Bounds on the spin states of ions of spin 1/2 and 1 joined by a ligand at 95°

The cluster has five orbitals and seven electrons, with model parameters in eV:
- ion A: orbital d₁ at ε = −3; U = 5
- ligand L: orbitals x and y at ε = −6; U = 3, J = 0.6
- ion B: orbitals d₁ and d₂ at ε = −6.4; U = 5, J = 0.8
Each atom has Σ εᵢnᵢ + U Σ nᵢ↑nᵢ↓, plus Kanamori's (U − 5J/2)nᵢnⱼ − 2J Sᵢ·Sⱼ + J(c†ᵢ↑c†ᵢ↓cⱼ↓cⱼ↑ + h.c.) for each pair of its orbitals. The hopping −t Σσ (c†ᵢσ cⱼσ + h.c.) has t = 0.44 for A(d₁)–L(x); t = −0.44 for B(d₁)–L(x); t = 0.41 for A(d₁)–L(y) and B(d₁)–L(y).

E(S) is this finite model's lowest energy with total spin S, measured from −25.2 eV, the rounded minimum without hopping. Which spin is lowest, and how much of the Hilbert space does a proof need?

Bounds are rounded outwards (lower ones down, upper ones up, after a tiny safety margin that can shift even round values). Differences and percentages come from the printed numbers, and those marked ≤ are rounded up.

Write n(s) for an atom with n electrons and spin s. The atomic multiplets used below are
- A: 0(0) at 0; 1(1/2) at −3; 2(0) at −1
- L: 2(1) at −10.8; 2(0) at −9.6 and −8.4; 3(1/2) at −12; 4(0) at −12
- B: 1(1/2) at −6.4; 2(1) at −10.2; 2(0) at −8.6; 3(1/2) at −8.2

Sort the states of spin S into classes by the multiplet on each atom. If a state's parts have lengths xₖ, then ⟨H⟩ ≥ Σ fₖxₖ² − 2Σ τₖₗxₖxₗ, where fₖ is class k's atomic energy and τₖₗ, for l < k, is the norm of the hopping between two classes. So this comparison matrix's lowest eigenvalue bounds E(S) from below. H also conserves the parity of the electron count in each of {A(d₁), L(x), L(y), B(d₁)} and B(d₂), so each parity sector can have its own matrix, and E(S) is at least the least of their bounds. Numerically a lowest state lies in (even, odd) for S = 1/2 and 3/2. There the matrix has 10 classes for S = 1/2 and four classes for S = 3/2.

class | A L B | f | τ to earlier rows, S = 1/2 | τ to earlier rows, S = 3/2 | x² at the bound, S = 3/2 | true weight
1 | 1(1/2) 4(0) 2(1) | 0 | – | – | 0.867 | 0.867
2 | 1(1/2) 4(0) 2(0) | 1.6 | – | no such state | – | –
3 | 1(1/2) 3(1/2) 3(1/2) | 2 | 0.601 to 1, 0.601 to 2 | 0.601 to 1 | 0.065 | 0.065
4 | 2(0) 3(1/2) 2(1) | 2 | 0.601 to 1 | 0.601 to 1 | 0.065 | 0.065
5 | 2(0) 3(1/2) 2(0) | 3.6 | 0.601 to 2 | no such state | – | –
6 | 0(0) 4(0) 3(1/2) | 5 | 0.851 to 3 | no such state | – | –
7 | 2(0) 2(1) 3(1/2) | 5.2 | 0.601 to 3, 0.301 to 4, 0.521 to 5 | 0.601 to 3, 0.601 to 4 | 0.003 | 0.003
8 | 2(0) 4(0) 1(1/2) | 5.8 | 0.737 to 4, 0.425 to 5 | no such state | – | –
9 | 2(0) 2(0) 3(1/2) | 6.4 | 0.601 to 3, 0.521 to 4, 0.301 to 5 | no such state | – | –
10 | 2(0) 2(0) 3(1/2) | 7.6 | 0.601 to 3, 0.521 to 4, 0.301 to 5 | no such state | – | –

With their entries unrounded, the matrices' lowest eigenvalues are at least −0.38090 and −0.32909. Next, keep all states below a cut in f. Alone they give an upper bound. Keeping their coupling to the rest, whose own block is replaced by floors from its comparison matrix, gives a lower bound. For S = 3/2 the cuts keep 1, 7, 9 and 10 of 10 states. The last row is a verified diagonalization, and the others took 0.1 s in all.

method | E(1/2) | E(3/2)
classes by charge alone | ≥ −0.5205 | ≥ −0.3321
classes by multiplet | ≥ −0.4068 | ≥ −0.3321
classes by multiplet and parity | ≥ −0.3809 | ≥ −0.3291
cut at 1 eV | [−0.381, 0.001] | [−0.330, 0.001]
cut at 3 eV | [−0.3276, −0.3127] | [−0.3291, −0.3127]
cut at 6 eV | [−0.3270, −0.3169] | [−0.3291, −0.3290]
cut at 10 eV | [−0.3270, −0.3269] | [−0.3291, −0.3290]
all states | [−0.32692, −0.32691] | [−0.32901, −0.32900]

For S = 3/2 the multiplet bound in the sector shown misses the last row's upper end by 0.00009 eV, or 0.027% of |E(3/2)|, which measures the gain from hopping. The ground state is a quartet, and the doublet is 2.08 to 2.10 meV higher. Given its upper bound, the rows down to the cut at 3 eV already exclude the other spin shown. Comparing the bounds by multiplet and parity with each other would wrongly favour S = 1/2.

With every hopping scaled, the bound by multiplet and parity and a numerical eigenvector give these brackets.

factor | E(1/2) | E(3/2) | width/|E(3/2)|
0.25 | [−0.02270, −0.02243] | [−0.02246, −0.02245] | ≤0.05%
0.5 | [−0.0919, −0.0878] | [−0.08806, −0.08804] | ≤0.03%
1.5 | [−0.880, −0.670] | [−0.67791, −0.67763] | 0.041%
2 | [−1.551, −1.082] | [−1.09708, −1.09651] | 0.052%